Positive kernels for the spin-1 chain with Heisenberg couplings 1/r²

Each site n ∈ ℤ has a spin Sₙ of length 1 (ħ = 1), and

H = Σₙ Σᵣ J(r) Sₙ·Sₙ₊ᵣ,

with J(r) = 1/r² for every r ≥ 1. Bound the ground-state energy per site, e, with no cut-off on the range.

Bounds are rounded outwards (lower ones down, upper ones up), and each term of a lower bound, such as the self-energy, is rounded down. Gaps and percentages come from the printed numbers.

For a block of ℓ adjacent spins with total spin T, let Q(ℓ) = T² ≥ 0. Summed over positions, it holds each pair at distance r < ℓ with weight 2(ℓ − r), and each Sₙ² with weight ℓ. Since J = 1, 1/4, 1/9, 1/16, 1/25, 1/36, … is convex, the numbers a(ℓ) = [J(ℓ − 1) − 2J(ℓ) + J(ℓ + 1)]/2 are positive: a(4) = 47/3600, a(5) = 37/7200, a(6) ≈ 0.00243, a(7) ≈ 0.00129, …. Per site, the sum of a(ℓ)Q(ℓ) over ℓ ≥ 4 is ½G(0) Sₙ² + Σᵣ G(r) Sₙ·Sₙ₊ᵣ, where G equals J for r ≥ 3 and continues inwards along a straight line, G(2) = 23/144, G(1) = 5/24 and G(0) = 37/144. G is called a positive kernel because this operator is nonnegative.

Taking that operator out of H leaves J − G = 19/24 at r = 1 and 13/144 at r = 2, and the self-energy −(37/288) Sₙ² = −37/144. Apart from that constant, this is the sum of the translates of

K = (19/48) (S₁·S₂ + S₂·S₃) + (13/144) S₁·S₃,

and so at least K's lowest level per site. The sectors of K begin at −127/144 ≈ −0.882 for total spin 0 (1 multiplet), −79/72 ≈ −1.09722 for 1 (3), −11/36 ≈ −0.306 for 2 (2) and 127/144 ≈ 0.882 for 3 (1). So e ≥ −1.0973 − 0.257 = −1.3543.

A matrix-product state of bond dimension 24, with blocks of over 49 spins bounded piecewise by Cauchy–Schwarz, gives e ≤ −1.2642. It has ⟨Q(4)⟩ = 1.43, ⟨Q(5)⟩ = 1.68, ⟨Q(6)⟩ = 1.51, ⟨Q(7)⟩ = 1.63 and ⟨Q(12)⟩ = 1.58. Its Σ a(ℓ)⟨Q(ℓ)⟩ over 4 ≤ ℓ ≤ 49 is 0.037, which is 41% of the gap from −1.2642 down to −1.3543.

Using only blocks with ℓ ≥ 6 gives G(0), …, G(4) ≈ 0.10111, 0.0889, 0.0767, 0.0644, 0.0522, so J − G ≈ 0.9111, 0.1733, 0.0467, 0.0103. Sharing each remaining term unevenly among its copies on five spins gives

K = 0.15 S₁·S₂ + 0.30555 S₂·S₃ + 0.30555 S₃·S₄ + 0.15 S₄·S₅ + 0.05 S₁·S₃ + 0.0733 S₂·S₄ + 0.05 S₃·S₅ + 0.02335 S₁·S₄ + 0.02335 S₂·S₅ + 0.0103 S₁·S₅.

The lowest sectors of K begin at −1.151 for total spin 0, −1.19233 for 1, −0.958 for 2 and −0.636 for 3. So e ≥ −1.1924 − 0.1012 (self-energy) − 0.0003 (rounding of the couplings) = −1.2939.

Below, couplings that fit in a cluster are bounded by minimizing over density matrices with equal left and right marginals. The longer ones are each set to their least value, −2 J(r), or absorbed in a kernel that equals J at those distances. It is the straight line, or an optimized one that may hold any squares of weighted sums of 25 adjacent spins. A gap is the distance to −1.2642 as a fraction of |e| ≈ 1.2642.

spins | ΣJ beyond the cluster | bond by bond | gap | straight line | gap | optimized | gap | its time
3 | 0.39 | −2.040 | 61% | −1.3542 | 7.1% | −1.337 | 5.8% | 0.08 s
4 | 0.28 | −1.985 | 57% | −1.3542 | 7.1% | −1.337 | 5.8% | 0.07 s
5 | 0.22 | −1.720 | 36% | −1.293 | 2.3% | −1.288 | 1.9% | 0.1 s
6 | 0.18 | −1.684 | 33% | −1.293 | 2.3% | −1.288 | 1.9% | 0.3 s
7 | 0.15 | −1.584 | 25% | −1.276 | 0.93% | −1.2732 | 0.71% | 3 s

Altogether −1.2732 ≤ e ≤ −1.2642. The lower bound comes from the table's optimized entry for seven spins, by a separate certificate that is not printed. On seven spins the optimized kernel leaves a gap of 0.0090, 36 times smaller than the 0.3198 from bounding far bonds one by one. The kernels there, and the uncertified means of Sₙ·Sₙ₊ᵣ, are:

r | J | straight-line G | optimized G | mean with the optimized G | in the trial state
0 | – | 0.054 | 0.054 | – | –
1 | 1.0 | 0.049 | 0.052 | −1.413 | −1.396
2 | 0.25 | 0.044 | 0.048 | 0.747 | 0.678
3 | 0.11 | 0.040 | 0.043 | −0.597 | −0.451
4 | 0.063 | 0.035 | 0.038 | 0.524 | 0.292
5 | 0.040 | 0.030 | 0.032 | −0.597 | −0.205
6 | 0.028 | 0.025 | 0.026 | 0.747 | 0.143